The low levels of HeH₇⁸⁺ as a centred heptagon

Nucleus 1 (charge 2) is at (0,0,0); nuclei 2–8 (charge 1) are at height z = 0, 2 from the z axis, at azimuths 0°, 360/7°, …, 2160/7°. They are held fixed. An electron in ℝ³, at distances r₁, …, r₈ from them, has H = −½Δ − 2/r₁ − 1/r₂ − … − 1/r₈ in atomic units. Which levels lie below −3.125, and in what order?

Bounds are rounded outwards (lower ones down, upper ones up). Gaps come from the printed bounds.

The point group D₇h makes the sites within {2–8} equivalent. Its 10 symmetry sectors are named here by a function that belongs to each, about the centroid, (s) being the invariant one and φ the azimuth; (x,y), (xy), (xz), (xyz), (cos 3φ) and (z cos 3φ) are 2-fold. The second level of (s) is called 2(s). One s orbital on each of the 8 sites spans 2×(s), (x,y), (xy) and (cos 3φ), and the 24 p orbitals span (s), 3×(x,y), 2×(z), 2×(xy), (xz), (xyz), 2×(cos 3φ), (z cos 3φ) and (sin 7φ).

The table gives the distances Rᵢⱼ and, from their unrounded values, the potential of the other charges Zⱼ and ⟨H⟩ (rounded up) in each nucleus's own 1s orbital.
site | to 1 | to 2 | to 3 | to 4 | to 5 | to 6 | to 7 | to 8 | Σ Zⱼ/Rᵢⱼ | 1s energy
1 | 0 | 2 | 2 | 2 | 2 | 2 | 2 | 2 | 3.50 | −5.49
2 | 2 | 0 | 1.74 | 3.13 | 3.90 | 3.90 | 3.13 | 1.74 | 3.30 | −3.64

By Birman–Schwinger, the levels below −(2.5)²/2 are as many as the eigenvalues above 2.5 of Σ ZᵢPᵢₙ/n, where Zᵢ is site i's charge and Pᵢₙ projects on its shell n of Sturmians (hydrogen orbitals with exponent 2.5) in the inner product of −½Δ + 3.125. Past shell N, replacing 1/n by 0 can only lower that count, and by 1/(N+1) only raise it. The larger count is finite once 9/(N+1) < 2.5, from N = 3 on. Interval arithmetic gives these numbers of levels in each sector, and of states in all:
N | (s) | (x,y) | (z) | (xy) | others | states | time
2 | ≥0 | ≥0 | ≥0 | ≥0 | ≥0 | ≥0 | 20 ms
3 | 1–5 | 0–4 | 0–2 | 0–3 | 0–4 | 1–29 | 70 ms
4 | 1–3 | 0–2 | 0–1 | 0–1 | 0–1 | 1–12 | 70 ms
6 | 2 | 1 | 1 | 0–1 | 0 | 5–7 | 0.1 s
8 | 2 | 1 | 1 | 1 | 0 | 7 | 0.2 s
So exactly 7 states, not counting spin, lie below −3.125.

Moving the exponent from 2.5 until a count changes encloses each level E.
level | N=4 (90 ms) | N=8 (0.2 s) | N=16 (4.9 s) | functions | last gap/(−E)
1(s) | [−6.09, −4.53] | [−5.57, −5.43] | [−5.521, −5.499] | 543 | 0.4%
2(s) | [−4.38, −2.57] | [−3.86, −3.73] | [−3.820, −3.802] | 543 | 0.5%
1(x,y) | [−4.34, −3.12] | [−4.066, −4.029] | [−4.0553, −4.0514] | 935 | 0.1%
1(z) | [−3.53, −2.73] | [−3.402, −3.388] | [−3.39898, −3.39843] | 457 | 0.02%
1(xy) | [−3.88, −2.19] | [−3.398, −3.317] | [−3.3771, −3.3702] | 930 | 0.2%
Of 9 pairs of levels in different sectors, these columns order 3, 8 and 9. N = 16 proves 1(s) < 1(x,y) < 2(s) < 1(z) < 1(xy).

The first excitation, to 1(x,y), costs between 1.44 and 1.47.

With all lengths times 2, N = 16 gives 1(s) in [−3.793, −3.694], 1(x,y) in [−2.3785, −2.3711], 2(s) in [−2.381, −2.358], 1(z) in [−2.1333, −2.1307] and 1(xy) in [−2.172, −2.153]. So on the way 1(z) crosses 1(xy).